Frustrating spins 1 on a tetrahedron with a dangling site

All 5 sites have spin s = 1. H = Σ J Sᵢ·Sⱼ over 7 bonds:
J = 2 on 1–3, 2–3
J = 1 on 1–4, 2–4, 4–5
J = x on 1–2, 3–4
As x rises from 0, bound the first point x* at which the ground state's total spin changes.

Bounds are rounded outwards (lower ones down, upper ones up), and the intercepts and slopes of the states' lines are rounded up. Percentages come from the printed bounds.

Write H = A + xB. For x ≤ 0, Lieb–Mattis applies to the sublattices {1,2,5} and {3,4}, of spins 3×1 = 3 and 2×1 = 2, so S = 1. Let E be the lowest energy with S = 1, and F that of the other 5 sectors. Certified diagonalization (<0.1 s) gives, at x = 0:
S | multiplets | energy ≥ | slope ⟨B⟩ ≤
0 | 6 | −8.646 | 1.756
1 | 15 | −9.841 | 1.900
2 | 15 | −7.710 | 1.899
3 | 10 | −4.395 | 1.821
4 | 4 | 0.373 | 1.810
The one sector left out has energy ≥ 6.999.

Split B into solvable pieces:
  S₁·S₂ ≥ −1×(1 + 1) = −2
  S₃·S₄ ≥ −1×(1 + 1) = −2
So B ≥ −2 − 2 = −4. By Weyl, F ≥ −8.646 − 4x while E's state at x = 0 gives E ≤ −9.84 + 1.9x, so x* ≥ 1.194/5.9 ≥ 0.202.

E and F are concave, so they lie above their chords and below their states' lines ⟨A⟩ + x⟨B⟩. The spin holds while one of E's lines is under F's chords, and has changed once one of F's lines is under E's chords. A coarse scan first finds the spin changed at x = 1.5, so start there.
x = 1.5: E ≥ −7.172 with line −9.475 + 1.536x, and F ≥ −7.675 (S = 0) with line −5.14 − 1.689x.
  −9.84 + 1.9x minus F's chord is −1.194 at 0 and 0.685 at 1.5, so x* ≥ 1.5×1.194/1.879 ≥ 0.95.
  −5.14 − 1.689x minus E's chord is 4.701 at 0 and −0.5015 at 1.5, so x* ≤ 1.5×4.701/5.2025 ≤ 1.36.
x = 1.2: E ≥ −7.657 with line −9.677 + 1.685x, and F ≥ −7.228 (S = 0) with line −5.69 − 1.28x.
  [0, 1.2] is safe: at worst, at 1.2, −7.655 < −7.228.
  −9.677 + 1.685x minus F's chord is −0.427 at 1.2 and 0.5255 at 1.5, so x* ≥ 1.2 + 0.3×0.427/0.9525 ≥ 1.334.
  −5.14 − 1.689x minus E's chord is 0.4902 at 1.2 and −0.5015 at 1.5, so x* ≤ 1.2 + 0.3×0.4902/0.9917 ≤ 1.349.
x = 1.355: E ≥ −7.4001 with line −9.5915 + 1.6174x, and F ≥ −7.4434 (S = 0) with line −5.4103 − 1.5004x.
  −9.5915 + 1.6174x minus F's chord is −0.42262 at 1.2 and 0.043477 at 1.355, so x* ≥ 1.2 + 0.155×0.42262/0.466097 ≥ 1.3405.
  −5.4103 − 1.5004x minus E's chord is 0.44622 at 1.2 and −0.043242 at 1.355, so x* ≤ 1.2 + 0.155×0.44622/0.489462 ≤ 1.3414.

So 1.3405 ≤ x* ≤ 1.3414. The width is 0.067% of the lower end, and Weyl's bound reached 15% of that end. To first order in x, S = 0 would cross at (−8.646 + 9.841)/(1.9 − 1.756) ≈ 8.30. Classical spins start to cant near 1.33. Further diagonalization finds a ground state with S = 0 at x = 1.35 and 1.5; S = 0 or 1 (tied to rounding) at x = 2; S = 1 at x = 3, 5 and 10.